Bounds on the charge dispersion of a superconducting island with Josephson energy −4 cos φ − 6 cos 4φ − cos 6φ

A superconducting island has H = 4(n − g)² + V in units of its charging energy e²/2C, with V = −4 cos φ − 6 cos 4φ − cos 6φ. The phase φ has period 2π, and n = −i d/dφ counts Cooper pairs, with no cut-off. The offset charge is g. Bound the charge dispersion, Δ, which is the ground energy at g = ½ minus that at g = 0.

Bounds, including derived ones, are rounded outwards (lower ones down, upper ones up). The relative width of Δ's interval comes from the printed numbers.

Gauging g away makes ψ periodic at g = 0 and antiperiodic at g = ½. Let E₀ be the lowest periodic level, and E₊ and E₋ the lowest even and odd antiperiodic ones, so that Δ = min(E₊, E₋) − E₀. In z = cos φ, V = −32z⁶ + 30z² − 4z − 5. Each of these states has the sign of a known function G, so μₜ = ∫zᵗ Gψ dφ are moments of a positive measure (Handy and Bessis). Write (H − E)Gh = GR, with primes for d/dz. Then ∫GRψ = 0 for h = zᵗ is their recursion, and their Hankel minors are nonnegative.
For E₀, with G = 1 and μ₀ = 1:
  R = (4z² − 4)h″ + 4zh′ + (−32z⁶ + 30z² − 4z − 5 − E)h
  −32μₜ₊₆ + 30μₜ₊₂ − 4μₜ₊₁ + [(4t² − 5) − E]μₜ − 4t(t − 1)μₜ₋₂ = 0
  μ₆ = (−5 − E − 4μ₁ + 30μ₂)/32
  μ₇ = (−μ₁ − Eμ₁ − 4μ₂ + 30μ₃)/32
  μ₈ = (−8 + 11μ₂ − Eμ₂ − 4μ₃ + 30μ₄)/32
  μ₄μ₆ − μ₅² = (−5μ₄ − Eμ₄ − 4μ₁μ₄ + 30μ₂μ₄ − 32μ₅²)/32 ≥ 0
For E₊, with G = cos(φ/2) and μ₀ = 1:
  R = (4z² − 4)h″ + (8z − 4)h′ + (−32z⁶ + 30z² − 4z − 4 − E)h
  −32μₜ₊₆ + 30μₜ₊₂ − 4μₜ₊₁ + [4(t² + t − 1) − E]μₜ − 4tμₜ₋₁ − 4t(t − 1)μₜ₋₂ = 0
  μ₆ = (−4 − E − 4μ₁ + 30μ₂)/32
  μ₇ = (−4 + 4μ₁ − Eμ₁ − 4μ₂ + 30μ₃)/32
  μ₈ = (−8 − 8μ₁ + 20μ₂ − Eμ₂ − 4μ₃ + 30μ₄)/32
  μ₄μ₆ − μ₅² = (−4μ₄ − Eμ₄ − 4μ₁μ₄ + 30μ₂μ₄ − 32μ₅²)/32 ≥ 0
For E₋, with G = sin(φ/2) and μ₀ = 1:
  R = (4z² − 4)h″ + (8z + 4)h′ + (−32z⁶ + 30z² − 4z − 4 − E)h
  −32μₜ₊₆ + 30μₜ₊₂ − 4μₜ₊₁ + [4(t² + t − 1) − E]μₜ + 4tμₜ₋₁ − 4t(t − 1)μₜ₋₂ = 0
  μ₆ = (−4 − E − 4μ₁ + 30μ₂)/32
  μ₇ = (4 + 4μ₁ − Eμ₁ − 4μ₂ + 30μ₃)/32
  μ₈ = (−8 + 8μ₁ + 20μ₂ − Eμ₂ − 4μ₃ + 30μ₄)/32
  μ₄μ₆ − μ₅² = (−4μ₄ − Eμ₄ − 4μ₁μ₄ + 30μ₂μ₄ − 32μ₅²)/32 ≥ 0

An h with R > 0 contradicts this, and so excludes E. For G = 1 and E = −2.7,
  h = z⁶ + z⁵ + z⁴ − 0.6z³ − z² + 1.7z + 3
  h′ = 6z⁵ + 5z⁴ + 4z³ − 1.8z² − 2z + 1.7
  h″ = 30z⁴ + 20z³ + 12z² − 3.6z − 2
  R = −32z¹² − 32z¹¹ − 32z¹⁰ + 19.2z⁹ + 62z⁸ − 28.4z⁷ + 71.7z⁶ + 75.7z⁵ − 85.9z⁴ − 45.22z³ + 21.5z² + 5.29z + 1.1
R is positive for −1 < z < 1, with minimum 0.15 at z ≈ 0.654. As h > 0 too, the local energy E + R/h exceeds E, and E₀ > −2.7 (Barta).
For G = 1 and E = −1,
  h = −z⁶ − 2z⁵ − 2z⁴ + z³ + 2z² − 3z − 4.3
  h′ = −6z⁵ − 10z⁴ − 8z³ + 3z² + 4z − 3
  h″ = −30z⁴ − 40z³ − 24z² + 6z + 4
  R = 32z¹² + 64z¹¹ + 64z¹⁰ − 32z⁹ − 94z⁸ + 40z⁷ − 54.4z⁶ − 154z⁵ + 56z⁴ + 94z³ + 3z² − 6.8z + 1.2
R is positive for −1 < z < 1, with minimum 0.40 at z ≈ 0.916. Here h < 0, so the local energy E + R/h is below E, and E₀ < −1.
For G = cos(φ/2) and E = −2.3,
  h = z⁶ + 0.4z³ − 0.7z² + 0.3z + 2.13
  h′ = 6z⁵ + 1.2z² − 1.4z + 0.3
  h″ = 30z⁴ + 2.4z − 1.4
  R = −32z¹² − 12.8z⁹ + 52.4z⁸ − 13.6z⁷ + 98.14z⁶ − 12z⁵ − 142.6z⁴ + 30.32z³ + 42.29z² − 10.63z + 0.779
R is positive for −1 < z < 1, with minimum 0.14 at z ≈ 0.122. Also h > 0, so E₊ > −2.3.
For G = cos(φ/2) and E = −1,
  h = −z⁶ − 3z⁵ − 2z⁴ + 4z² − 3.3z − 7.8
  h′ = −6z⁵ − 15z⁴ − 8z³ + 8z − 3.3
  h″ = −30z⁴ − 60z³ − 24z² + 8
  R = 32z¹² + 96z¹¹ + 64z¹⁰ − 158z⁸ + 19.6z⁷ + 36.6z⁶ − 319z⁵ + 146z⁴ + 157z³ − 40.8z² − 17.3z + 4.6
R is positive for −1 < z < 1, with minimum 0.14 at z ≈ 0.898. Here h < 0, so the local energy E + R/h is below E, and E₊ < −1.
Together these prove only E₊ − E₀ < 1.7. The table has the best bounds found as more moments are used, each with an exactly checked h. Diagonalization guides the search for E.

moments up to | E₀ | E₊ | E₋ | Δ | seconds
z⁶ | [−11.1, 9.3] | [−10.1, 10.3] | [−10.1, 10.3] | ≤ 21.4 | 0.07
z⁸ | [−8.1, 4.6] | [−7.7, 4.8] | [−3.3, 8.1] | ≤ 12.9 | 0.07
z¹⁰ | [−4.2, 0.7] | [−3.3, 0.3] | [0.7, 2.7] | ≤ 4.5 | 0.08
z¹² | [−2.5, −1.2] | [−2.14, −1.27] | [1.98, 2.24] | ≤ 1.23 | 0.09
z¹⁶ | [−1.873, −1.830] | [−1.750, −1.726] | [2.1193, 2.1253] | [0.080, 0.147] | 0.1
z²⁰ | [−1.85184, −1.85121] | [−1.73887, −1.73852] | [2.12255, 2.12267] | [0.11234, 0.11332] | 0.2
z²⁴ | [−1.8515265, −1.8515208] | [−1.7387003, −1.7386973] | [2.12260831, 2.12260927] | [0.1128205, 0.1128292] | 0.4

The last interval for Δ has a width of 7.7×10⁻⁵ times its midpoint. At g = ½ the ground state is even about φ = 0 in this gauge, and the first excitation energy lies in [3.86130561, 3.86130957].

The same method gives Δ as the capacitance is scaled, with V and the unit of energy kept.

factor | Δ
0.5 | [0.68033, 0.68053]
1 | [0.1128205, 0.1128292]
2 | [0.00644655, 0.00644722]
3 | [0.000491182, 0.000491209]